Temple's bound with a proved gap for a C₈H₄ hydrocarbon with two triangles and one hexagon in the Hubbard model

The molecule is C₈H₄, with the SMILES C1=C2C=C3C=C3C=C12. Its eight carbons, numbered in that order, have one π orbital each, and the 10 bonds are 1–2–…–8, 1–8, 2–8 and 4–6. The Hamiltonian is H = −t Σ hᵢⱼ + U Σ nᵢ↑nᵢ↓, where hᵢⱼ = Σσ (c†ᵢσ cⱼσ + h.c.) hops along a bond. Here t = 1 and U = 1.5, so energies are in units of t.

With eight π electrons and total spin 0, this finite lattice model has 1,764 multiplets, with energies E₀ ≤ E₁ ≤ …. We bound E₀ from both sides, using only products of the Hamiltonian with vectors.

Bounds are rounded outwards: lower ones (including Temple's ρ) down, and upper ones (the mean energies) up. Differences and percentages come from the printed numbers.

Temple's inequality says that a state with mean energy m and variance σ² gives E₀ ≥ m − σ²/(ρ − m), provided that m < ρ ≤ E₁. It follows from ⟨(H − E₀)(H − ρ)⟩ ≥ 0. A Ritz value for E₁ is an upper bound, so it can't serve as ρ. But the repulsion is positive, so no level Eⱼ falls as U grows, and at U = 0 all are known. The Hückel levels are −2.5616, −2, −1, 0, 1 (twice), 1.5616 and 2. Listing their occupations from the lowest up, the free singlets begin:

level | occupations | energy
E₀ | 2222 | −11.1232
E₁–E₂ | 22211, 222101 | −10.1232
E₃ | 2221001 | −9.5616
E₄–E₉ | 22210001, 222011, 22202, … | −9.1232
E₁₀–E₁₂ | 2220101, 2220011, 2212001 | −8.5616
E₁₃–E₂₁ | 22201001, 22200101, 221111, … | −8.1232
E₂₂ | 2220002 | −8.0000
E₂₃–E₃₀ | 22200011, 2211101, 2211011, … | −7.5616
E₃₁–E₄₅ | 22200002, 22111001, 22110101, … | −7.1232

The free E₁ gives ρ = −10.124, but at U = 1.5 the best trial state has m = −8.270162, which is above it. So start from E₃₁ ≥ −7.124 and raise U in steps, with the start and the steps planned from the numerical low spectrum up to the final U. Eⱼ ≥ x means that at most j levels lie below x, so finding i of them in a window under x leaves at most j − i below the window, there and at all larger U. Residuals verify each value to 10⁻⁴ (0.08 s in all, without the planning).

U | known | eigenvalues found below that | conclusion
0.15 | E₃₁ ≥ −7.124 | −7.2077, −7.2149, −7.2327, −7.2386, −7.2386, −7.2472, −7.2494, −7.2668 | E₂₃ ≥ −7.267
0.35 | E₂₃ ≥ −7.267 | −7.3082, −7.3238, −7.3268, −7.3274, −7.3486, −7.3589, −7.3828, −7.3882, −7.4381, −7.5049 | E₁₃ ≥ −7.505
0.5 | E₁₃ ≥ −7.505 | −7.5200, −7.5486, −7.5521 | E₁₀ ≥ −7.553
0.7 | E₁₀ ≥ −7.553 | −7.6201, −7.7426, −7.7523, −7.7708, −7.7999, −7.8046 | E₄ ≥ −7.805
0.85 | E₄ ≥ −7.805 | −7.8686 | E₃ ≥ −7.869
1.1 | E₃ ≥ −7.869 | −7.9310 | E₂ ≥ −7.932
1.25 | E₂ ≥ −7.932 | −7.9810 | E₁ ≥ −7.982

So ρ = −7.982 is valid at U = 1.5, whereas such a chain from E₂₂ or E₂₃ is estimated to end near −8.70 or −8.45. The trial states are Lanczos vectors grown from the free ground singlet, which has Σ⟨nᵢ↑nᵢ↓⟩ = 2×0.2615 + 4×0.1643 + 2×0.4597 = 2.0996, and so m ≈ −11.1232 + 1.5×2.0996. The tridiagonal matrix begins with −7.97, −2.12, −0.89, 2.16, 2.24 on its diagonal and 1.21, 2.50, 4.20, 4.57 beside it. Lehmann's bound is Temple's for the vector of the same Krylov space that makes it highest. Widths are shares of the 0.297 that m gains in all.

Lanczos steps | m ≥ E₀ | σ² | ρ − m | Temple | width | Lehmann | width
0 | −7.973 | 1.45 | −0.009 | no bound | – | no bound | –
1 | −8.212 | 0.236 | 0.230 | −9.24 | 346% | −9.12 | 306%
2 | −8.249 | 0.100 | 0.267 | −8.63 | 128% | −8.51 | 88%
3 | −8.262 | 0.0352 | 0.280 | −8.39 | 43% | −8.344 | 28%
4 | −8.266 | 0.0178 | 0.284 | −8.329 | 21% | −8.301 | 12%
6 | −8.2696 | 0.00297 | 0.2876 | −8.280 | 3.5% | −8.2756 | 2.0%
8 | −8.27011 | 0.000321 | 0.28811 | −8.2713 | 0.40% | −8.27085 | 0.25%
10 | −8.270156 | 0.000032 | 0.288156 | −8.27027 | 0.038% | −8.270230 | 0.025%
12 | −8.270162 | 0.0000044 | 0.288162 | −8.270178 | 0.0054% | −8.270172 | 0.0034%

Taking E₀ ≈ −8.270162, after two steps the upper bound is off by 0.021 and Temple's by 0.36. The inequality allows the admixed states to sit at ρ, 0.288 above E₀, while their typical excitation energy σ²/(m − E₀) is 0.100/0.021 ≈ 4.8. The numerical E₁ ≈ −7.610 in place of ρ would narrow Temple's last bracket by a factor of 2.29. Temple's last bound is −8.270178, and Lehmann's best gives −8.270172 ≤ E₀ ≤ −8.270162. This singlet is nondegenerate, with the next at least 0.288162 higher.